The anatomy of a DQG certificate for BNO₃ with B–N at 2.2 Å, (10e, 9o)

The model geometry is planar C2v, with these bond lengths in Å: B–O1 1.18; B–N 1.50; N–O2, N–O3 1.21. Angles: O1–B–N 180°, O2–N–B 117°. From there B–N is set to 2.2 Å, the pieces moving rigidly. H is the Coulomb Hamiltonian of 10 electrons in the 9 natural orbitals of a ¹A₁ CASSCF/def2-SVP solution, with 13 inner orbitals (9 a₁, 4 b₂) kept full. This finite model is defined by its integrals in double precision, and its lower bounds say nothing about the continuum.

Orbitals (C2v labels; main atomic weights):
1 (b₁): π(N–O); N 2p 57%, O2/O3 2p 43%
2 (b₂): in-plane π(B–O1); O1 2p 74%, B 2p 25%
3 (b₁): π(B–O1); O1 2p 74%, B 2p 25%
4 (a₂): nonbonding π; O2/O3 2p 99%
5 (a₁): σ(B–N); N 2p 35%, B 2s 23%, B 2p 20%
6 (b₁): π*(N–O); O2/O3 2p 55%, N 2p 42%
7 (a₁): σ*(B–N); B 2s 34%, N 2p 22%, B 2p 21%
8 (b₁): π*(B–O1); B 2p 67%, O1 2p 23%
9 (b₂): in-plane π*(B–O1); B 2p 67%, O1 2p 23%

The determinant Φ with occupations |222220000⟩ lies at −303.2699 hartree. E is H's lowest singlet eigenvalue, in millihartree (mEh) from there, and −E will be called the correlation energy. Which spin and symmetry blocks of the D, Q and G conditions carry the lower bound, and which squares hold its slack?

Energy bounds are rounded outwards (lower ones down, upper ones up). The gaps and percentages that follow come from the printed numbers, except the channels' shares in Φ and Ψ, which are rounded to add up to 100%.

⟨H⟩ is linear in the one- and two-electron density matrices (the moments), so its minimum under conditions that every state obeys is a lower bound, here certified in interval arithmetic. The minimizing moments are called the optimum. With annihilators a, occupations n = a†a and their total N, ⟨B†B⟩ ≥ 0 for any linear combination B of monomials aa (D), a†a† (Q) or a†a (G). For aaa (T1) or a†aa (T2), the three-electron terms cancel in ⟨B†B + BB†⟩ ≥ 0. T2′ is ⟨B†B + CC†⟩ ≥ 0, where C is of type a†aa and B adds single annihilators to it. The moments are spin-invariant, and obey the sum rules ⟨X(N − 10)⟩ = ⟨XS_z⟩ = 0 for X = 1 or a†a. So the 10 electrons form 15 singlet and 30 triplet pairs, and the 8 holes 10 and 18. The singlet operators are P(p,q) = (a_p↑a_q↓ + a_q↑a_p↓)/√2, P(p,p) = a_p↑a_p↓ and C(p,q) = (a†_p↑a_q↑ + a†_p↓a_q↓)/√2, and the triplets are represented by R(p,q) = a_p↑a_q↑ and M(p,q) = a†_p↑a_q↓. Each condition thus splits into a singlet and a triplet channel, which are matrices with a row for each operator.

Full CI (1,380 ¹A₁ functions) gives a state Ψ with the leading weights |222220000⟩ 0.839, |222200200⟩ 0.052, |222022000⟩ 0.049, |211220011⟩ 0.016, |202220002⟩ 0.010, |220220020⟩ 0.010 and occupations 1.982, 1.955, 1.954, 1.890, 1.876, 0.128, 0.124, 0.046, 0.045. Ψ proves E ≤ −176.079 and is numerically exact, so a lower bound's gap to that is its own slack. DQG gives E ≥ −188.52 in 0.3 s, a gap of 12.441 mEh, or 7.1% of the correlation energy.

The multipliers found write H − L = Σ w B†B, with L the bound and w ≥ 0 in mEh, up to the sum rules and the spin average. So in Φ the squares add up to −L = 188.52 mEh. These are the largest, with the leading terms of each normalized B (all such details are uncertified).
block | terms of B that annihilate Φ | its other terms | w | ⟨B†B⟩ in Φ | product
G singlet A₁ | 0.50 C(5,7) − 0.49 C(2,9) + 0.48 C(3,8) + … | 0.19 C(1,1) + 0.15 C(7,5) + 0.13 C(8,3) − 0.13 C(9,2) + 0.11 C(4,4) + … | 775 | 0.056 | 43.4
G singlet A₁ | 0.39 C(2,9) − 0.38 C(3,8) − 0.29 C(9,9) + … | −0.33 C(2,2) − 0.33 C(3,3) + 0.26 C(1,1) + 0.21 C(4,4) + 0.18 C(5,5) + … | 1830 | 0.022 | 40.3
Q singlet A₁ | 0.78 P†(4,4) + 0.46 P†(1,1) + 0.36 P†(1,6) + … | 0.24 P†(6,6) + … | 496 | 0.057 | 28.3
Q singlet A₁ | 0.85 P†(5,5) + 0.30 P†(1,1) − 0.29 P†(1,6) + … | 0.23 P†(7,7) + 0.04 P†(6,6) + … | 229 | 0.056 | 12.8
That is 66% of the sum.

In Ψ they add up to the gap, and the bound would be exact if every B annihilated Ψ. These are the largest there.
block | terms of B that annihilate Φ | its other terms | w | ⟨B†B⟩ in Ψ | product
G singlet A₁ | 0.39 C(2,9) − 0.38 C(3,8) − 0.29 C(9,9) + … | −0.33 C(2,2) − 0.33 C(3,3) + 0.26 C(1,1) + 0.21 C(4,4) + 0.18 C(5,5) + … | 1830 | 0.00076 | 1.39
G singlet A₁ | 0.50 C(5,7) − 0.49 C(2,9) + 0.48 C(3,8) + … | 0.19 C(1,1) + 0.15 C(7,5) + 0.13 C(8,3) − 0.13 C(9,2) + 0.11 C(4,4) + … | 775 | 0.0016 | 1.24
G triplet A₁ | 0.60 M(2,9) − 0.59 M(3,8) − 0.24 M(9,9) + … | −0.08 M(9,2) + 0.08 M(8,3) + 0.07 M(7,5) + … | 595 | 0.0013 | 0.774
G singlet B₁ | 0.89 C(1,5) − 0.39 C(6,7) + 0.14 C(5,6) + … | −0.01 C(8,5) | 134 | 0.0054 | 0.724
That is 33% of the sum.

Each channel's share of those two sums, over all its squares before rounding, and the bound without it:
channel | rows | in Φ | in Ψ | E ≥ without it | factor on the gap
D singlet | 45 | 9% | 9% | −193.78 | ×1.42
D triplet | 36 | < 1% | 2% | −189.06 | ×1.04
Q singlet | 45 | 24% | 8% | −211.3 | ×2.83
Q triplet | 36 | 1% | 7% | −189.55 | ×1.08
G singlet | 81 | 56% | 59% | −1747 | ×126
G triplet | 81 | 10% | 15% | −204.6 | ×2.29

Without the G singlet, the optimum violates G, for example on orbitals 4 [nonbonding π] and 9 [in-plane π*(B–O1)]. Take B₁ = n₄↑, B₂ = n₄↓ and B₃ = n₉↑.
rounded mean of | Ψ | optimum
B₁†B₁ = n₄↑ | 0.945 | 0.500
B₂†B₂ = n₄↓ | 0.945 | 0.500
B₃†B₃ = n₉↑ | 0.023 | 0.500
B₁†B₂ = n₄↑n₄↓ | 0.945 | 0.000
B₁†B₃ = n₄↑n₉↑ | 0.021 | 0.555
B₂†B₃ = n₄↓n₉↑ | 0.021 | 0.500
For B = B₁ + B₂ − B₃, the last column gives ⟨B†B⟩ = 0.500 + 0.500 + 0.500 + 2×0.000 − 2×0.555 − 2×0.500 = −0.610, against 3.719 in Ψ.

Without the Q singlet, the optimum violates Q, for example on orbitals 4 [nonbonding π] and 6 [π*(N–O)]. Take B₁ = a†₆↑a†₆↓ and B₂ = a†₄↑a†₄↓.
rounded mean of | Ψ | optimum
B₁†B₁ = (1−n₆↑)(1−n₆↓) = 1 − n₆↑ − n₆↓ + n₆↑n₆↓ | 0.934 | 0.889
B₂†B₂ = (1−n₄↑)(1−n₄↓) = 1 − n₄↑ − n₄↓ + n₄↑n₄↓ | 0.055 | 0.032
B₁†B₂ = a₆↓a₆↑a†₄↑a†₄↓ = a†₄↑a†₄↓a₆↓a₆↑ | −0.225 | −0.251
In the last column the cross term's size exceeds the Cauchy–Schwarz limit √(0.889×0.032) = 0.169. For B = B₁ + 3B₂, ⟨B†B⟩ = 0.889 + 9×0.032 − 6×0.251 = −0.329, against 0.079 in Ψ.

Without the G triplet, the optimum violates G, for example on orbital 6 [π*(N–O)]. For B = a†₆↑a₆↓, B†B = (1−n₆↑)n₆↓ = n₆↓ − n₆↑n₆↓ has the mean 0.002 in Ψ, but −0.020 in that optimum.

Without the D singlet, the optimum violates D, for example on orbitals 5 [σ(B–N)], 6 [π*(N–O)] and 7 [σ*(B–N)]. Take B₁ = a₅↓a₅↑, B₂ = a₆↓a₆↑ and B₃ = a₇↓a₇↑.
rounded mean of | Ψ | optimum
B₁†B₁ = n₅↑n₅↓ | 0.935 | 0.930
B₂†B₂ = n₆↑n₆↓ | 0.062 | 0.061
B₃†B₃ = n₇↑n₇↓ | 0.059 | 0.060
B₁†B₂ = a†₅↑a†₅↓a₆↓a₆↑ | −0.012 | −0.033
B₁†B₃ = a†₅↑a†₅↓a₇↓a₇↑ | −0.234 | −0.241
B₂†B₃ = a†₆↑a†₆↓a₇↓a₇↑ | 0.003 | −0.021
For B = B₁ + B₂ + 3B₃, the last column gives ⟨B†B⟩ = 0.930 + 0.061 + 9×0.060 − 2×0.033 − 6×0.241 − 6×0.021 = −0.107, against 0.118 in Ψ.

Without the Q triplet, the optimum violates Q, for example on orbitals 5 [σ(B–N)] and 7 [σ*(B–N)]. For B = a†₅↑a†₇↑, B†B = (1−n₅↑)(1−n₇↑) = 1 − n₅↑ − n₇↑ + n₅↑n₇↑ has the mean 0.002 in Ψ, but −0.003 in that optimum.

Dropping a single symmetry block of G gives these lower bounds, and factors on the gap.
symmetry | rows | singlet | triplet
A₁ | 25 | −1745 (×126) | −203.4 (×2.20)
A₂ | 20 | −193.06 (×1.36) | −188.62 (×1.01)
B₁ | 20 | −189.74 (×1.10) | −188.53 (×1.00)
B₂ | 16 | −196.7 (×1.66) | −188.53 (×1.00)

Adding three-index channels to DQG, one at a time:
added | rows | E ≥ | gap closed | seconds
T1 doublet | 240 | −181.57 | 56% | 0.7
T1 quartet | 84 | −187.20 | 11% | 0.4
T2′ doublet | 738 | −176.895 | 93% | 3.8
T2′ quartet | 324 | −180.85 | 62% | 0.9
all four | 1386 | −176.895 | 93% | 6.0